A one-dimensional cluster A₃B₃ with contact forces

The real line holds three bosons A of mass 3 and three bosons B of mass 1. H = Σpᵢ²/2mᵢ + Σgᵢⱼδ(xᵢ − xⱼ) over 15 pairs (ħ = 1), where g(AA) = −1, g(AB) = −1 and g(BB) = −2. Is A₃B₃ stable, and where is the bottom E of its spectrum?

Decimal bounds, including those on the margin of stability, are rounded outwards (lower ones down, upper ones up). Percentages come from the printed bounds.

A pair of reduced mass μ has the cusp exp(−κ|x|), with κ = −μg: κ(AA) = 1 × 3/2 = 3/2, κ(AB) = 1 × 3/4 = 3/4 and κ(BB) = 2 × 1/2 = 1. So A₂ is bound at −½ × 3/2 × 1 = −3/4, AB is bound at −½ × 3/4 × 1 = −3/8 and B₂ is bound at −½ × 1 × 2 = −1.

Hall–Post: the internal kinetic energy is the sum of the pairs' relative ones with weights (mᵢ + mⱼ)/12, and each weight divides that pair's energy. That gives E ≥ −3 × (3/4)/(1/2) − 9 × (3/8)/(1/3) − 3 × 1/(1/6) = −261/8 = −32.6250.

Barta: E is at least the least Hψ/ψ of any positive ψ. The product ψ of the 15 cusps cancels every δ, and decays in each gap at the rate a = Σκ of the pairs spanning it. With vᵢ = −∂ᵢ ln ψ/mᵢ, the ten orderings up to reflection have
ordering | a | v | Hψ/ψ = −Σ½mv² | probability
AAABBB | 21/4, 15/2, 27/4, 13/2, 17/4 | −7/4, −3/4, 1/4, 1/4, 9/4, 17/4 | −137/8 | 0.1449
AABABB | 21/4, 15/2, 35/4, 13/2, 17/4 | −7/4, −3/4, −5/4, 3/4, 9/4, 17/4 | −149/8 | 0.1118
AABBAB | 21/4, 15/2, 35/4, 8, 17/4 | −7/4, −3/4, −5/4, 3/4, 5/4, 17/4 | −143/8 | 0.0909
AABBBA | 21/4, 15/2, 35/4, 8, 21/4 | −7/4, −3/4, −5/4, 3/4, 11/4, 7/4 | −119/8 | 0.0735
ABAABB | 21/4, 8, 35/4, 13/2, 17/4 | −7/4, −11/4, −1/4, 3/4, 9/4, 17/4 | −167/8 | 0.1048
ABABAB | 21/4, 8, 35/4, 8, 17/4 | −7/4, −11/4, −1/4, 3/4, 5/4, 17/4 | −161/8 | 0.0852
ABABBA | 21/4, 8, 35/4, 8, 21/4 | −7/4, −11/4, −1/4, 3/4, 11/4, 7/4 | −137/8 | 0.0690
ABBAAB | 21/4, 8, 35/4, 8, 17/4 | −7/4, −11/4, −3/4, 1/4, 5/4, 17/4 | −161/8 | 0.0852
BAAABB | 17/4, 8, 35/4, 13/2, 17/4 | −17/4, −5/4, −1/4, 3/4, 9/4, 17/4 | −191/8 | 0.1295
BAABAB | 17/4, 8, 35/4, 8, 17/4 | −17/4, −5/4, −1/4, 3/4, 5/4, 17/4 | −185/8 | 0.1052
The least value, in BAAABB, proves E ≥ −191/8 = −23.8750. The probabilities go as 1/Πa, and averaging with their unrounded values gives E ≤ −19.6049.

The v need not be a gradient. Squaring ∂ᵢ + mᵢvᵢ proves E ≥ −max Σ½mv² whenever the separation speeds of two neighbours, before and after their exchange, add up to at least −2g: 2 for AA, 2 for AB and 4 for BB. The optimum rounds to this, with v reversed and negated in mirror images.
ordering | v | Σ½mv²
AAABBB | −1.84, −0.84, 0.16, 0.54, 2.54, 4.54 | 19.8526
AABABB | −1.88, −0.88, −0.81, 0.81, 2.33, 4.33 | 19.8643
AABBAB | −1.94, −0.94, −0.98, 1.02, 1.5, 4.14 | 19.916
AABBBA | −2.01, −1.01, −1.17, 0.83, 2.83, 2.19 | 19.8178
ABAABB | −1.91, −2.18, −0.25, 0.75, 2.18, 4.18 | 19.89825
ABABAB | −1.96, −2.33, −0.29, 0.84, 1.41, 3.96 | 19.77875
ABABBA | −2.03, −2.5, −0.34, 0.66, 2.66, 2.11 | 19.9135
ABBAAB | −2.04, −2.49, −0.49, 0.38, 1.38, 3.85 | 19.94695
BAAABB | −3.55, −1.28, −0.28, 0.72, 2.04, 4.04 | 19.89565
BAABAB | −3.69, −1.32, −0.32, 0.68, 1.36, 3.81 | 19.8389
In BAAABB, for instance, BA has 2.27 − 0.27 = 2 with ABAABB, AA has 2 × 1 = 2, AB has 1.32 + 0.68 = 2 with BAABAB and BB has 2 × 2 = 4. Hence E ≥ −19.94695.

For an upper bound, let the rate in a gap depend freely on the two groups that it separates: a = 5.7 for A–A₂B₃, 4 for B–A₃B₂, 8.1 for A₂–AB₃, 8.1 for AB–A₂B₂, 6.4 for B₂–A₃B, 7.1 for A₃–B₃ and 8.9 for A₂B–AB₂.
ordering | probability, rounded to sum to 1 | v | Σ½mv² | contacts Σga
AAABBB | 0.1351 | −1.9, −0.8, 1/3, 0.7, 2.4, 4 | 17.67 | −5.7 − 8.1 − 7.1 − 12.8 − 8 = −41.7
AABABB | 0.1077 | −1.9, −0.8, −0.8, 5/6, 2.4, 4 | 18.62 | −5.7 − 8.1 − 8.9 − 6.4 − 8 = −37.1
AABBAB | 0.0851 | −1.9, −0.8, −0.8, 0.8, 41/30, 4 | 17.82 | −5.7 − 8.1 − 17.8 − 8.1 − 4 = −43.7
AABBBA | 0.0597 | −1.9, −0.8, −0.8, 0.8, 2.4, 1.9 | 15.31 | −5.7 − 8.1 − 17.8 − 16.2 − 5.7 = −53.5
ABAABB | 0.1077 | −1.9, −2.4, −4/15, 5/6, 2.4, 4 | 20.32 | −5.7 − 8.1 − 8.9 − 6.4 − 8 = −37.1
ABABAB | 0.0851 | −1.9, −2.4, −4/15, 0.8, 41/30, 4 | 19.52 | −5.7 − 8.1 − 8.9 − 8.1 − 4 = −34.8
ABABBA | 0.0597 | −1.9, −2.4, −4/15, 0.8, 2.4, 1.9 | 17.02 | −5.7 − 8.1 − 8.9 − 16.2 − 5.7 = −44.6
ABBAAB | 0.0851 | −1.9, −2.4, −0.8, 4/15, 41/30, 4 | 19.52 | −5.7 − 16.2 − 8.9 − 8.1 − 4 = −42.9
BAAABB | 0.1535 | −4, −41/30, −4/15, 5/6, 2.4, 4 | 22.83 | −4 − 8.1 − 8.9 − 6.4 − 8 = −35.4
BAABAB | 0.1213 | −4, −41/30, −4/15, 0.8, 41/30, 4 | 22.03 | −4 − 8.1 − 8.9 − 8.1 − 4 = −33.1
The unrounded entries give E ≤ −19.7359, and sums of 3, 8 and 24 such functions, which lack in–out correlation between identical particles, give −19.7531, −19.7645 and −19.7728 (1.1 s).

Against E ≤ −19.7728, relative gaps are 65% for Hall–Post, 21% for Barta and 0.51% for the unrounded v, whose bound is −19.8728 (80 ms). Uncertified, the optimum's multipliers (and the trial state) give probability 0.176 (0.158) to BAAABB, 0.124 (0.133) to AAABBB and 0.135 (0.123) to BAABAB, the trial state's three likeliest orderings, while ⟨δ⟩ is 2.81 (2.84) for AA, 2.14 (2.13) for AB and 2.01 (1.98) for BB.

The same bound on the fragments gives thresholds of at least −11.8701 for A + A₂B₃, at least −10.8434 for B + A₃B₂, at least −7.5648 for A₂ + AB₃, −7 for A₃ + B₃, at least −6.5416 for B₂ + A₃B, at least −5.7266 for AB + A₂B₂ and at least −4.2857 for A₂B + AB₂. So A₃B₃ is stable, by at least 7.9027, or about 40% of |E|.